Order of two Bloch levels at k = (1, 0, 1/2) in a base-centred orthorhombic lattice with space group C222

A particle in the infinite continuum has H = −∇² + V, with

V = C₁ + 2 C₂ + 1.5 C₃
C₁ = cos x cos y
C₂ = cos x cos y cos z
C₃ = sin x sin y sin z

The coordinates are the phases bᵢ·r of the conventional cell's reciprocal basis, so ∇² = ∂x² + 1.5∂y² + 0.5∂z², with energies in units of ħ²b₁²/2m. Reciprocal vectors G = (h, j, l) have integer entries with h + j even, and |G|² = h² + 1.5j² + 0.5l².

At Bloch vector k = (1, 0, 1/2), sector A is even under (x, y, z) → (−x, −y, z) and (−x, y, −z). Sector B is even under (−x, −y, z), and odd under (−x, y, −z). Bound their lowest levels, E_A and E_B, and Δ = E_B − E_A.

Bounds are rounded outwards (lower ones down, upper ones up). Percentages and bounds on Δ come from the printed numbers.

Term by term V ≥ −(1×1 + 2×1 + 1.5×1) = −4.5, and subdividing the cell proves V ≥ v = −3.01.

Sector A has symmetrized waves of kinetic energy 1.125, 1.625, 2.125, …, of which twelve are needed.

function | kinetic energy t | mean square
f₁ = cos x cos(z/2) | 1.125 | 1/4
f₂ = cos y cos(z/2) | 1.625 | 1/4
f₃ = cos x cos(3z/2) | 2.125 | 1/4
f₄ = cos y cos(3z/2) | 2.625 | 1/4
f₅ = cos 2x cos y cos(z/2) | 5.625 | 1/8
f₆ = sin 2x sin y sin(z/2) | 5.625 | 1/8
f₇ = cos 2x cos y cos(3z/2) | 6.625 | 1/8
f₈ = sin 2x sin y sin(3z/2) | 6.625 | 1/8
f₉ = cos x cos 2y cos(z/2) | 7.125 | 1/8
f₁₀ = sin x sin 2y sin(z/2) | 7.125 | 1/8
f₁₁ = cos x cos 2y cos(3z/2) | 8.125 | 1/8
f₁₂ = sin x sin 2y sin(3z/2) | 8.125 | 1/8

C₁f₁ = (1/2) f₂ + (1/2) f₅
C₂f₁ = (1/4) f₂ + (1/4) f₄ + (1/4) f₅ + (1/4) f₇
C₃f₁ = (1/4) f₆ + (1/4) f₈
Vf₁ = f₂ + 0.5 f₄ + f₅ + 0.375 f₆ + 0.5 f₇ + 0.375 f₈
C₁f₂ = (1/2) f₁ + (1/2) f₉
C₂f₂ = (1/4) f₁ + (1/4) f₃ + (1/4) f₉ + (1/4) f₁₁
C₃f₂ = (1/4) f₁₀ + (1/4) f₁₂
Vf₂ = f₁ + 0.5 f₃ + f₉ + 0.375 f₁₀ + 0.5 f₁₁ + 0.375 f₁₂

So f₁ has energy θ = 1.125, and squared couplings (after normalization) w₂ = 1² = 1, w₄ = 0.5² = 0.25, w₅ = 1²/2 = 0.5, w₆ = 0.375²/2 = 0.0703125, w₇ = 0.5²/2 = 0.125 and w₈ = 0.375²/2 = 0.0703125. Orthogonal to f₁ and f₂, H ≥ t + v ≥ 2.125 − 3.01 = −0.885. So E = −1.02 is a lower bound if the Schur complement of H − E on f₁ and f₂ is nonnegative. Each other function lowers that by at most the product of its couplings over t + v − E, which leaves 1/4 × [[a, b], [b, c]], with
a = 2.145 − 0.25/0.635 − 0.5703125/3.635 − 0.1953125/4.635 ≥ 1.552
c = 2.645 − 0.25/0.135 − 0.5703125/5.135 − 0.1953125/6.135 ≥ 0.65
b = 1
As a > 0 and ac ≥ b², E_A ≥ −1.02. From above, f₁ + u f₂ has energy (1.125 + 2 u + 1.625 u²)/(1 + u²), and u = −0.78 gives E_A ≤ 0.35.

Sector B starts at t = 1.125, 1.625, 2.125, …, of which 14 are needed.

function | t | mean square
g₁ = cos x sin(z/2) | 1.125 | 1/4
g₂ = cos y sin(z/2) | 1.625 | 1/4
g₃ = cos x sin(3z/2) | 2.125 | 1/4
g₄ = cos y sin(3z/2) | 2.625 | 1/4
g₅ = cos x sin(5z/2) | 4.125 | 1/4
g₆ = sin 2x sin y cos(z/2) | 5.625 | 1/8
g₇ = cos 2x cos y sin(z/2) | 5.625 | 1/8
g₈ = sin 2x sin y cos(3z/2) | 6.625 | 1/8
g₉ = cos 2x cos y sin(3z/2) | 6.625 | 1/8
g₁₀ = sin x sin 2y cos(z/2) | 7.125 | 1/8
g₁₁ = cos x cos 2y sin(z/2) | 7.125 | 1/8
g₁₂ = cos x cos 2y sin(3z/2) | 8.125 | 1/8
g₁₃ = sin x sin 2y cos(5z/2) | 10.125 | 1/8
g₁₄ = cos x cos 2y sin(5z/2) | 10.125 | 1/8

C₁g₁ = (1/2) g₂ + (1/2) g₇
C₂g₁ = −(1/4) g₂ + (1/4) g₄ − (1/4) g₇ + (1/4) g₉
C₃g₁ = (1/4) g₆ − (1/4) g₈
Vg₁ = 0.5 g₄ + 0.375 g₆ − 0.375 g₈ + 0.5 g₉
C₁g₄ = (1/2) g₃ + (1/2) g₁₂
C₂g₄ = (1/4) g₁ + (1/4) g₅ + (1/4) g₁₁ + (1/4) g₁₄
C₃g₄ = (1/4) g₁₀ − (1/4) g₁₃
Vg₄ = 0.5 g₁ + 0.5 g₃ + 0.5 g₅ + 0.375 g₁₀ + 0.5 g₁₁ + 0.5 g₁₂ − 0.375 g₁₃ + 0.5 g₁₄

Here θ = 1.125, and w₄ = 0.5² = 0.25, w₆ = 0.375²/2 = 0.0703125, w₈ = 0.375²/2 = 0.0703125 and w₉ = 0.5²/2 = 0.125. Keeping g₁ and g₄, with E = −1.39 below 1.625 − 3.01:
a = 2.515 − 0.0703125/4.005 − 0.1953125/5.005 ≥ 2.458
c = 4.015 − 0.25/0.505 − 0.25/2.505 − 0.1953125/5.505 − 0.125/6.505 − 0.1953125/8.505 ≥ 3.342
b = 0.5
As a > 0 and ac ≥ b², E_B ≥ −1.39. From above, g₁ + u g₄ has energy (1.125 + u + 2.625 u²)/(1 + u²), and u = −0.3 gives E_B ≤ 0.98.

So far −1.74 ≤ Δ ≤ 2, which leaves the order open. Now let P project on a sector's n functions of least kinetic energy, listed above or not. Ritz's upper bound ignores the rest. Schur's lower bound keeps the couplings to them, but lowers V to −3.01 among them. Aronszajn's lowers W = V + 3.01 ≥ 0 to WP(PWP)⁻¹PW, and also bounds the second level, which Temple's inequality needs.

sector | n | Ritz (upper) | Schur | Aronszajn | Temple | (upper − best lower)/splitting | time
A | 1 | 1.13 | −1.78 | −1.45 | no bound | 316% | 4 ms
A | 3 | 0.30 | −0.76 | −0.57 | −81.79 | 106% | 4 ms
A | 8 | 0.13 | −0.03 | −0.01 | −0.27 | 17% | 4 ms
A | 18 | 0.0354 | 0.0293 | 0.0298 | 0.0051 | 0.69% | 5 ms
A | 41 | 0.03128 | 0.03084 | 0.03086 | 0.02741 | 0.051% | 7 ms
A | 92 | 0.0309176 | 0.0309159 | 0.0309160 | 0.0308915 | 0.00020% | 15 ms
B | 1 | 1.13 | −1.39 | −1.39 | no bound | 308% | 4 ms
B | 3 | 1.13 | −0.65 | −0.48 | no bound | 197% | 4 ms
B | 8 | 0.91 | 0.79 | 0.80 | −0.35 | 13% | 4 ms
B | 18 | 0.8533 | 0.8457 | 0.8460 | 0.7136 | 0.89% | 5 ms
B | 41 | 0.84816 | 0.84795 | 0.84796 | 0.84029 | 0.024% | 7 ms
B | 92 | 0.84799144 | 0.84799062 | 0.84799063 | 0.84793139 | 9.9×10⁻⁵% | 16 ms

Hence 0.81707303 ≤ Δ ≤ 0.81707544, and A is lower. Among all the levels at this k (uncertified), E_A is band 1 and E_B is band 4.

First-order perturbation theory gives Δ = 0, missing the splitting. Second order gives 1.125 − 1/0.5 − 0.25/1.5 − 0.5703125/4.5 − 0.1953125/5.5 ≈ −1.204 for A, which is provably too low, by about 151% of |Δ|. For B it gives 1.125 − 0.25/1.5 − 0.0703125/4.5 − 0.1953125/5.5 ≈ 0.907, which is provably too high, by about 7.2% of |Δ|.

Against E_A ≈ 0.0309, at n = 8 the Ritz value, 0.1205, is 0.0896 too high and the Schur bound, −0.0244, is 0.0553 too low. The omitted part of the state has mean kinetic energy 7.3 and mean potential −0.5 (uncertified), where the bound assumes −3.01. Giving every omitted function the least of their kinetic energies, 6.625, makes the Schur bound −0.0492, which multiplies its error by 1.4. Using the floor −4.5 instead makes the Schur bound −0.1026, which multiplies its error by 2.4.